From density inequalities to an energy bound: Au³⁸⁺

Au³⁸⁺ (niobium-like gold) has 41 electrons and a fixed nucleus, with H = Σᵢ(−½∇ᵢ² − 79/rᵢ) + W (continuum, nonrelativistic, atomic units), where W sums 1/rᵢⱼ over 820 pairs. A state with density ρ has kinetic energy T ≥ K∫ρ^(5/3) with K = 2.235 (Lieb–Thirring, with Frank, Hundertmark, Jex and Nam's constant), and ⟨W⟩ ≥ D(ρ) − C∫ρ^(4/3) with C = 1.68 (Lieb–Oxford), where D is the Hartree energy. Use them to bound Au³⁸⁺'s lowest energy E.

Bounds are rounded outwards (lower ones down, upper ones up). Gaps and percentages come from the printed numbers.

The Hartree–Fock determinant [Kr] 4d⁵ ⁶S gives E ≤ −17002. It has T = 17002 against K∫ρ^(5/3) = 12562, and a repulsion 274 below its Hartree energy against the allowance C∫ρ^(4/3) = 593 (ρ spherically averaged). So Lieb–Thirring gives away 4440, or 26% of T, and Lieb–Oxford 319.

Without W, Lieb–Thirring gives E ≥ −1.471 × 79² × 41^(1/3) ≥ −31657, where the exact shells give −79²(2/2 + 8/8 + 18/18 + 13/32) ≥ −21259. To keep W, use D(ρ) ≥ ∫Vρ − D(σ), which drops D(ρ − σ) ≥ 0. Here σ is a sum of Gaussians of charges q and radii a, with the potential V = Σq erf(r/a)/r. Then E ≥ 41μ − D(σ) + ∫min[Kρ^(5/3) − Cρ^(4/3) − (79/r − V + μ)ρ], minimized over ρ at each point. With (q, a) = (0.52, 0.0045), (3.2, 0.021), (11.3, 0.067), (25.9, 0.18) and μ = −85, E ≥ −26277. That is still 5018 below the bare shells.

Instead, apply Lieb–Thirring only to a share ε of T, just to tame the concave term, and keep the rest exact. As f(ρ) = εKρ^(5/3) − Cρ^(4/3) ≥ −C²ρ/(4εK), that costs about εT + 41C²/(4εK) = 17002ε + 12.9/ε, which suggests ε ≈ 0.028. The full bound is best at ε = 0.027, which leaves 41 electrons in h = −0.4865∇² − 79/r + V − C²/(0.108K), a shift of about 11.7. Then (q, a) = (1.2, 0.011), (5.1, 0.043), (15.9, 0.12), (18.7, 0.31) gives D(σ) ≤ 4070.85 (the unrounded sum of self-energies near 52.2, 241, 840, 450 and cross terms near 156, 179, 81.6, 718, 344, 1009) and, per electron, the lower bounds 1s² −2807.18, 2s² −524.80, 2p⁶ −506.56, 3s² −175.33, 3p⁶ −167.00, 3d¹⁰ −151.63, 4s² −84.87, 4p⁶ −81.24, 4d⁵ −74.78, so E ≥ −13603.36 − 4070.85 ≥ −17675.

A better line under f is a tangent to its convex envelope g, taken at the local value of σ: f(ρ) ≥ g(σ) + g′(σ)(ρ − σ). For ε = 0.037, g = f above ρ = (C/(2εK))³ = 1048, where the determinant has about 11 electrons. Now h = −0.4815∇² − 79/r + V + g′(σ), with (q, a) = (0.16, 0.0056), (1.2, 0.013), (5.2, 0.045), (15.8, 0.12), (18.7, 0.31). The tables give its terms at a few radii (adding V's parts as rounded), and then its filled levels beside the unscreened ones.

r | σ | V | g′(σ)
0.01 | 72500 | 16 + 87 + 128 + 148 + 68 = 447 | 146
0.02 | 19300 | 8 + 58 + 122 + 147 + 68 = 403 | 39.1
0.05 | 4470 | 3 + 24 + 92 + 140 + 67 = 326 | 0.500
0.1 | 995 | 2 + 12 + 52 + 120 + 66 = 252 | −8.53
0.2 | 176 | 0.8 + 6.0 + 26.0 + 77.5 + 59.7 = 170.0 | −8.53
0.5 | 8.36 | 0.3 + 2.4 + 10.4 + 31.6 + 36.6 = 81.3 | −8.53
1 | 0.00341 | 0.2 + 1.2 + 5.2 + 15.8 + 18.7 = 41.1 | −8.53

subshell | electrons | −79²/(1.926n²) | determinant's orbital energy | level ≥
1s | 2 | −3240 | −2767 | −2732.29
2s | 2 | −810 | −518 | −515.55
2p | 6 | −810 | −500 | −499.62
3s | 2 | −360 | −168 | −171.28
3p | 6 | −360 | −160 | −163.63
3d | 10 | −360 | −144 | −149.26
4s | 2 | −203 | −75.7 | −81.49
4p | 6 | −203 | −71.7 | −78.08
4d | 5 | −203 | −65.4 | −71.87

With D(σ) ≤ 4122.10 (the unrounded sum of self-energies near 1.82, 44.2, 240, 830, 450 and cross terms near 15.3, 20.7, 23.7, 10.9, 150, 177, 81.6, 723, 350, 1003) and ∫[σg′(σ) − g(σ)] ≤ 148.56, E ≥ −13301.15 − 4122.10 − 148.56 ≥ −17572. Other shares, with σ refitted, give:

ε | constant shift: E ≥ | tangent: E ≥ | gain
0.009 | −18321 | −18320 | 1
0.02 | −17719 | −17685 | 34
0.07 | −18175 | −17666 | 509
0.1 | −18719 | −17800 | 919

Evaluating each step in the determinant splits the gap (uncertified):

step | constant, ε = 0.027 | tangent, ε = 0.037
Lieb–Oxford | 319.0 | 319.0
Lieb–Thirring on εT | 119.9 | 164.3
replacing f by a line | 225.4 | 80.5
D(ρ − σ) | 0.4 | 0.7
the rest (orbital relaxation, mesh and rounding) | 8.3 | 5.5

The pointwise, constant and tangent bounds miss the determinant by 55%, 4.0% and 3.4% of its energy. In the last, Lieb–Oxford causes 56% of the gap. The bound −17572 closes 87% of the bare shells' gap. Onsager's smearing, which needs no share of T, gives the best bound, E ≥ −17259. The pointwise, constant and tangent bounds took 0.8, 1 and 7 seconds, but the constant one started from the σ of Onsager's bound, which took 5.